Matching powers in a factorization for a sech-type well in three-dimensional hyperbolic space

(a) A particle in three-dimensional hyperbolic space of curvature −1 has H = −∇² + V with V = −4 sech²r − (13/4) sech⁴r − (1/4) sech⁶r (ħ²/2m = 1), where r is the distance from a fixed point. E₀ is its lowest energy. Choose the factorization so as to cancel as much of V as possible. Does it give E₀ exactly?
(b) As in (a), with V = −2 sech²r − 6 sech⁴r − sech⁶r.
(c) As in (a), with V = 6 sech²r − 12 sech⁴r − 9 sech⁶r.

Bounds are rounded outwards (lower ones down, upper ones up). Percentages come from the rounded numbers as printed.

(a) The ground state has no node, so work among radial states. Here ∇²ψ = ψ″ + 2ψ′ coth r, with weight sinh²r. Put y = sech²r ∈ (0, 1], so that y′ = −2y tanh r, tanh²r = 1 − y and V = −4y − 13y²/4 − y³/4.

For real W(r), integrating ‖ψ′ + Wψ‖² by parts gives H = A†A + U, with A = d/dr + W and U = V + div W − W², where div W = W′ + 2W coth r. As A†A ≥ 0, E₀ ≥ inf U, and a number lies under U if the difference can be written with no negative term. Take W = (b + ay) tanh r, and cancel the coefficients in U of
  y³: a² − 1/4 = 0, take a = 1/2
  y²: −a² + 2ab + 3a − 13/4 = b − 2 = 0, so b = 2

With W = (2 + y/2) tanh r,
  div W = 4 + 2y + 3y²/2 and W² = 4 − 2y − 7y²/4 − y³/4
  U = 0
is constant. A annihilates χ = exp(−∫W), and W → 2 as r → ∞, so χ is normalizable. So E₀ = 0 exactly.

For comparison: the state ψ = (sech r)^a has ⟨yⁿ⁺¹⟩/⟨yⁿ⟩ = 2(a + n − 1)/(2a + 2n + 1), and kinetic energy 3a²/(2a + 1). So ⟨H⟩ = 3a²/(2a + 1) − 8(a − 1)/(2a + 1) − 13a(a − 1)/((2a + 1)(2a + 3)) − 2a(a + 1)(a − 1)/((2a + 1)(2a + 3)(2a + 5)), which has a minimum near a = 2.16, and a = 9/4 gives E₀ ≤ 243/88 − 20/11 − 39/44 − 39/836 = 17/1672 < 0.0102. That is too high by 1.0% of the binding energy (1.00 below the continuum at 1).

(b) Put y = sech²r ∈ (0, 1], so that y′ = −2y tanh r, tanh²r = 1 − y and V = −2y − 6y² − y³.

Take W = (b + ay) tanh r, and cancel the coefficients in U of
  y³: a² − 1 = 0, take a = 1
  y²: −a² + 2ab + 3a − 6 = 2b − 4 = 0, so b = 2

With W = (2 + y) tanh r,
  div W = 4 + 2y + 3y² and W² = 4 − 3y² − y³
  U = 0
is constant. A annihilates χ = exp(−∫W), and W → 2 as r → ∞, so χ is normalizable. So E₀ = 0 exactly.

For comparison: take ψ = (1 + y/2)φ with φ = sech²r, so that ψ′/φ = (−2 − 2y) tanh r. Averaging over the normalized φ², ⟨yⁿ⁺¹⟩/⟨yⁿ⟩ = 2(n + 1)/(2n + 5), so ⟨y⟩ = 2/5, ⟨y²⟩ = 8/35, ⟨y³⟩ = 16/105, ⟨y⁴⟩ = 128/1155 and ⟨y⁵⟩ = 256/3003. Then
  norm = ⟨1 + y + y²/4⟩ = 1 + 2/5 + 2/35 = 51/35
  kinetic = ⟨4 + 4y − 4y² − 4y³⟩ = 4 + 8/5 − 32/35 − 64/105 = 428/105
  potential = ⟨−2y − 8y² − 15y³/2 − 5y⁴/2 − y⁵/4⟩ = −4/5 − 64/35 − 8/7 − 64/231 − 64/3003 = −61108/15015
and E₀ ≤ (428/105 − 61108/15015)/(51/35) = 32/7293 < 0.0044. That is too high by 0.44% of the binding energy (1.00 below the continuum at 1).

(c) Put y = sech²r ∈ (0, 1], so that y′ = −2y tanh r, tanh²r = 1 − y and V = 6y − 12y² − 9y³.

Take W = (b + ay) tanh r, and cancel the coefficients in U of
  y³: a² − 9 = 0, take a = 3
  y²: −a² + 2ab + 3a − 12 = 6b − 12 = 0, so b = 2

With W = (2 + 3y) tanh r,
  div W = 4 + 2y + 9y² and W² = 4 + 8y − 3y² − 9y³
  U = 0
is constant. A annihilates χ = exp(−∫W), and W → 2 as r → ∞, so χ is normalizable. So E₀ = 0 exactly.

For comparison: take ψ = (1 + 2y)φ with φ = (sech r)^(5/2), so that ψ′/φ = (−5/2 − 9y) tanh r. Averaging over the normalized φ², ⟨yⁿ⁺¹⟩/⟨yⁿ⟩ = (2n + 3)/(2(n + 3)), so ⟨y⟩ = 1/2, ⟨y²⟩ = 5/16, ⟨y³⟩ = 7/32, ⟨y⁴⟩ = 21/128 and ⟨y⁵⟩ = 33/256. Then
  norm = ⟨1 + 4y + 4y²⟩ = 1 + 2 + 5/4 = 17/4
  kinetic = ⟨25/4 + 155y/4 + 36y² − 81y³⟩ = 25/4 + 155/8 + 45/4 − 567/32 = 613/32
  potential = ⟨6y + 12y² − 33y³ − 84y⁴ − 36y⁵⟩ = 3 + 15/4 − 231/32 − 441/32 − 297/64 = −1209/64
and E₀ ≤ (613/32 − 1209/64)/(17/4) = 1/16 < 0.063. That is too high by 6.3% of the binding energy (1.00 below the continuum at 1).